Making a bootstrap see the offset charge of two capacitively coupled Josephson junctions

Superconducting islands 1 and 2 and the ground, 0, are joined by the junctions 1–0 and 1–2. A junction of the default area, 1, has capacitance C and Josephson energy 0.5, in units of e²/2C. A further capacitance 0.5C joins each of 1–0 and 2–0. H = 4(n − g)ᵀc⁻¹(n − g) + V, where c is the capacitance matrix in units of C, nⱼ = −i ∂/∂φⱼ counts Cooper pairs, with no cut-off, the offset charges are g = (0.5, 0), and
  V = −0.5 cos φ₁ − 0.5 cos(φ₁ − φ₂).
Bound the ground energy E₀.

Bounds, including those on the charging energy, ε and the shift, are rounded outwards (lower ones down, upper ones up). Gaps and percentages come from the printed numbers.

Here c = [2.5, −1; −1, 1.5], so the charging energy at g = 0 is (24n₁² + 32n₁n₂ + 40n₂²)/11. With the offsets it is (24n₁² + 32n₁n₂ + 40n₂² − 24n₁ − 16n₂ + 6)/11. With uⱼ = exp(iφⱼ), n − g has the same commutators as n, so squares alone can't prove more than the ground energy at g = 0. But charges are integers, which makes each of these products P nonnegative:
  n₁(n₁ − 1), n₂(n₂ − 1), (n₁ + n₂)(n₁ + n₂ − 1), (n₁ − n₂)(n₁ − n₂ − 1)

Subtracting
  0.3n₁(n₁ − 1) + 1.3(n₁ + n₂)(n₁ + n₂ − 1)
leaves the charging energy (64n₁² + 34n₁n₂ + 257n₂² − 64n₁ − 17n₂ + 60)/110, which is at least 0.4 for all real n. Its offset can only raise the energy, so E₀ ≥ 0.4 + min ε, where ε is the local energy of any exp F under (64n₁² + 34n₁n₂ + 257n₂²)/110 + V. Take
  F = 0.47 cos φ₁ + 0.16 cos(φ₁ − φ₂)
  ∂₁F = −0.47 sin φ₁ − 0.16 sin(φ₁ − φ₂)
  ∂₂F = 0.16 sin(φ₁ − φ₂)
  ε = (−6714 − 15575 cos φ₁ − 2209 cos φ₂ + 4418 cos 2φ₁ − 5675 cos(φ₁ − φ₂) + 2209 cos(2φ₁ − φ₂) + 2296 cos(2φ₁ − 2φ₂))/68750
A sum of squares proves ε ≥ −0.36, so E₀ ≥ 0.04. With more harmonics,
  F = 0.65 cos φ₁ + 0.02 cos φ₂ − 0.03 cos 2φ₁ + 0.18 cos(φ₁ − φ₂) − 0.01 cos(2φ₁ − φ₂)
  ε = (−367165 − 223336 cos φ₁ − 8512 cos φ₂ + 117692 cos 2φ₁ + 14572 cos(φ₁ + φ₂) − 56790 cos(φ₁ − φ₂) + 1028 cos 2φ₂ − 49920 cos 3φ₁ − 408 cos(2φ₁ + φ₂) + 21388 cos(2φ₁ − φ₂) + 17280 cos(φ₁ − 2φ₂) + 2304 cos 4φ₁ − 24582 cos(3φ₁ − φ₂) + 92096 cos(2φ₁ − 2φ₂) + 1332 cos(4φ₁ − φ₂) − 12024 cos(3φ₁ − 2φ₂) + 445 cos(4φ₁ − 2φ₂))/2200000
Now ε ≥ −0.29, so E₀ ≥ 0.11. On the charge states (−1, 1), (0, 0), (0, 1), (1, −1), (1, 0),
  H = [46/11, −0.25, −0.25, 0, 0; −0.25, 6/11, 0, −0.25, −0.25; −0.25, 0, 30/11, 0, −0.25; 0, −0.25, 0, 30/11, 0; 0, −0.25, −0.25, 0, 6/11],
and the vector (0.07, 1, 0.11, 0.1, 0.97) gives E₀ ≤ 0.261.

Level L imposes ⟨O†O⟩ ≥ 0 on products of up to L of V's exponentials, or up to L − 1 and one charge, and ⟨O†PO⟩ ≥ 0 on products of up to L − 1. The duals are checked exactly. The gap is the distance to the best upper bound, relative to the shift E₀(g) − E₀(0) ≈ 0.336.

L | free moments | lower bound without P | with P | gap | seconds
1 | 15 | −0.19 | 0.09 | 0.44 | 0.02
2 | 67 | −0.0995 | 0.2359 | 0.0037 | 0.1
3 | 167 | −0.098626 | 0.237145 | 4.1×10⁻⁵ | 2
4 | 315 | −0.09861897 | 0.23715836 | 1.2×10⁻⁶ | 24

A trial state with all |nⱼ| ≤ 15 gives E₀ ≤ 0.23715876. At g = 0, the last bound without P and a similar trial state put E₀(0) in [−0.09861897, −0.09861891], so the shift lies in [0.33577727, 0.33577773]. At level 2 the heaviest term with P is about 1.2 O†PO, with P = (n₁ + n₂)(n₁ + n₂ − 1) and O ≈ 1 − 0.1u₁ − 0.1u₁⁻¹, rounded to tenths and without any smaller terms.

kept at level 2 (selected cases) | lower bound | part of the full gain
no P | −0.0995 | 0%
only ⟨P⟩ ≥ 0 | 0.1806 | 83.5%
only single islands' P | 0.1481 | 73.8%
only P = n₁(n₁ − 1) | 0.1481 | 73.8%
only P = n₂(n₂ − 1) | −0.0995 | 0%
only P = (n₁ + n₂)(n₁ + n₂ − 1) | 0.2216 | 95.7%
everything | 0.2359 | 100%

The last optimum without P has ⟨n⟩ = g, and its least ⟨P⟩ is ⟨(n₁ + n₂)(n₁ + n₂ − 1)⟩ = −0.23, which no integer charge allows.

As the first offset varies:

g₁ | E₀, from level 2 and a trial state
0 | [−0.09948, −0.09861]
0.1 | [−0.0804, −0.0790]
0.2 | [−0.0234, −0.0215]
0.3 | [0.0668, 0.0693]
0.4 | [0.1747, 0.1764]